Two qubits with YY coupling, and two modes with longitudinal coupling

With Pauli matrices X, Y, Z and untruncated oscillators a and b, in units of a's quantum,
H = 0.5(Z₁ + Z₂) + Y₁Y₂ + a†a + b†b + (0.3Z₁ + 0.15Z₂)(a + a†) + 0.6Z₂(b + b†).
Bound the ground energy E from below, by sums of squares and by constraints on the ground state's moments.

Bounds are rounded outwards (lower ones down, upper ones up). Gaps and percentages come from the printed numbers, unless stated otherwise.

H is real and commutes with Z₁Z₂. A Ritz state with up to 10 quanta gives E ≤ −1.81809347, which is S ≈ 0.404 below the uncoupled level at −1.414. Dropping the squares A†A with A = 0.3Z₁ + 0.15Z₂ + a and A†A with A = 0.6Z₂ + b leaves −0.4725 + 0.5(Z₁ + Z₂) + Y₁Y₂ − 0.09Z₁Z₂, so E ≥ −1.9768, a gap of 0.39 S.

Any other squares A†A may be dropped too, if what remains acts on the qubits alone. Letting A combine a, a†, b, b† and qubit operators of the same symmetry gives −1.8274, closing 94% of that gap. Further terms in A, the best pair first, with the runners-up in brackets:
Z₁b and Z₁b†: −1.8253, 95% closed (in their place, the pair with Z₂b would reach about −1.8253 and that with Y₁Y₂b −1.8254).
Z₁a and Z₁a†: −1.81887, 99.5% closed (in their place, the pair with Z₂a would reach about −1.81887 and that with iX₁Y₂a −1.82011).
iX₁Y₂b and iX₁Y₂b†: −1.81831, 99.9% closed (in their place, the pair with Y₁Y₂b would reach about −1.81831 and that with X₁X₂b −1.81831).

Pruned and rounded, such a certificate is H = R + Σ Qᵢⱼvᵢ†vⱼ, with Q positive semidefinite and given by its lower triangle:
v = (Z₁, Z₂, X₁X₂, iX₁Y₂, iY₁X₂, a, a†, b, b†),
Q = [0.132; 0.056, 0.466; 0.089, 0.159, 0.422; −0.088, −0.127, −0.215, 0.147; −0.067, −0.219, −0.285, 0.142, 0.241; 0.283, 0.115, −0.065, −0.035, −0.047, 0.989; 0.017, 0.035, 0.065, −0.035, −0.047, 0, 0.011; −0.023, 0.554, −0.087, −0.047, −0.063, −0.014, 0, 0.98; 0.023, 0.046, 0.087, −0.047, −0.063, 0, 0.014, 0, 0.02].
Expanding reproduces H's terms with oscillators, for example:
Z₁a: 0.283 + 0.017 = 0.3
Z₂a: 0.115 + 0.035 = 0.15
Z₂b: 0.554 + 0.046 = 0.6
a†a: 0.989 + 0.011 = 1
b†b: 0.98 + 0.02 = 1
Z₁b: −0.023 + 0.023 = 0
X₁X₂a: −0.065 + 0.065 = 0
iX₁Y₂a: 0.035 − 0.035 = 0
iY₁X₂a: 0.047 − 0.047 = 0
X₁X₂b: −0.087 + 0.087 = 0
What remains is R = −1.439 − 0.07(Z₁ − Z₂) + 0.388X₁X₂ + 0.386Y₁Y₂ − 0.396Z₁Z₂, whose lowest eigenvalue gives E ≥ −1.837. This short version closes 88% of the first gap.

Allowing every A that is linear in the oscillators is the same as minimizing ⟨H⟩ over moments of degree 2 with all ⟨A†A⟩ ≥ 0, and gives −1.818170. An eigenstate also has ⟨[H, O]⟩ = 0, which that optimum violates. Of the most violated cases, these four gain most, with shares from unrounded bounds:
[H, Y₁Y₂b] = −0.6iY₁X₂ − i(X₁Y₂b + Y₁X₂b) − Y₁Y₂b − 0.6i(X₁Y₂ab + X₁Y₂a†b) − 0.3i(Y₁X₂ab + Y₁X₂a†b) − 1.2i(Y₁X₂b² + Y₁X₂b†b) has the mean 0.0033. Imposed alone, it closes 3.1% of what is left.
[H, X₁X₂b] = 0.6iX₁Y₂ − X₁X₂b + i(X₁Y₂b + Y₁X₂b) + 0.3i(X₁Y₂ab + X₁Y₂a†b) + 0.6i(Y₁X₂ab + Y₁X₂a†b) + 1.2i(X₁Y₂b² + X₁Y₂b†b) has the mean −0.0033. Imposed alone, it closes 3.1% of what is left.
[H, Z₂b²] = −1.2b − 2Z₂b² + 2iY₁X₂b² has the mean −0.0040. Imposed alone, it closes 2.4% of what is left.
[H, Z₁b²] = −1.2Z₁Z₂b − 2Z₁b² + 2iX₁Y₂b² has the mean −0.0040. Imposed alone, it closes 2.4% of what is left.
A ground state has ⟨O†[H, O]⟩ ≥ 0 as well, since O cannot lower its energy. The cases that limit the fourth moments are
O = a²: ⟨0.6Z₁a†²a + 0.3Z₂a†²a + 2a†²a²⟩ ≤ 0.
O = ab: ⟨0.6Z₂a†b†a + 0.3Z₁a†b†b + 0.15Z₂a†b†b + 2a†b†ab⟩ ≤ 0.
O = b²: ⟨1.2Z₂b†²b + 2b†²b²⟩ ≤ 0.

In the table O runs over the products whose commutator fits the degree, and ⟨Oᵢ†[H, Oⱼ]⟩ is a positive matrix.
constraints | moments | lower bound | gap/S | time
degree 2: squares | 65 | −1.818170 | 1.9e-4 | 10 ms
and [H, O] | 65 | −1.818126 | 8.1e-5 | 10 ms
and O†[H, O] | 65 | −1.818126 | 8.1e-5 | 40 ms
degree 4: squares alone | 291 | −1.818170 | 1.9e-4 | 0.1 s
and O†[H, O] for O = a², ab, b² | 291 | −1.8181011 | 1.9e-5 | 0.2 s
and [H, O] | 291 | −1.8180974 | 9.7e-6 | 0.3 s
and O†[H, O] | 291 | −1.81809350* | 7.4e-8 | 0.6 s
*Proved, but the solver was too inaccurate to tell whether these constraints give more.
Squares of degree 4 alone gain nothing, as their quartic terms cannot cancel. The solver's residuals are bounded with the ground state's ‖aᵏψ‖ ≤ 0.45ᵏ and ‖bᵏψ‖ ≤ 0.6ᵏ, which follow from taking those powers for O. Maximizing ⟨H⟩ under the last row's constraints gives E ≤ −1.8180934 with no trial state.

With ⟨H⟩ held below the Ritz bound, the sixth row encloses these moments of the equal mixture of ground states:
moment | first row's optimum (uncertified) | proved
⟨Z₁⟩ | −0.856 | [−0.8564, −0.8563]
⟨Z₂⟩ | −0.856 | [−0.8564, −0.8563]
⟨Y₁Y₂⟩ | −0.488 | [−0.4881, −0.4880]
⟨Z₁a⟩ | −0.358 | [−0.3583, −0.3582]
⟨Z₂a⟩ | −0.358 | [−0.3583, −0.3582]
⟨Z₂b⟩ | −0.478 | [−0.4778, −0.4776]
⟨a²⟩ | 0.161 | [0.1612, 0.1613]
⟨a†a⟩ | 0.152 | [0.1519, 0.1520]
⟨b†b⟩ | 0.270 | [0.2700, 0.2701]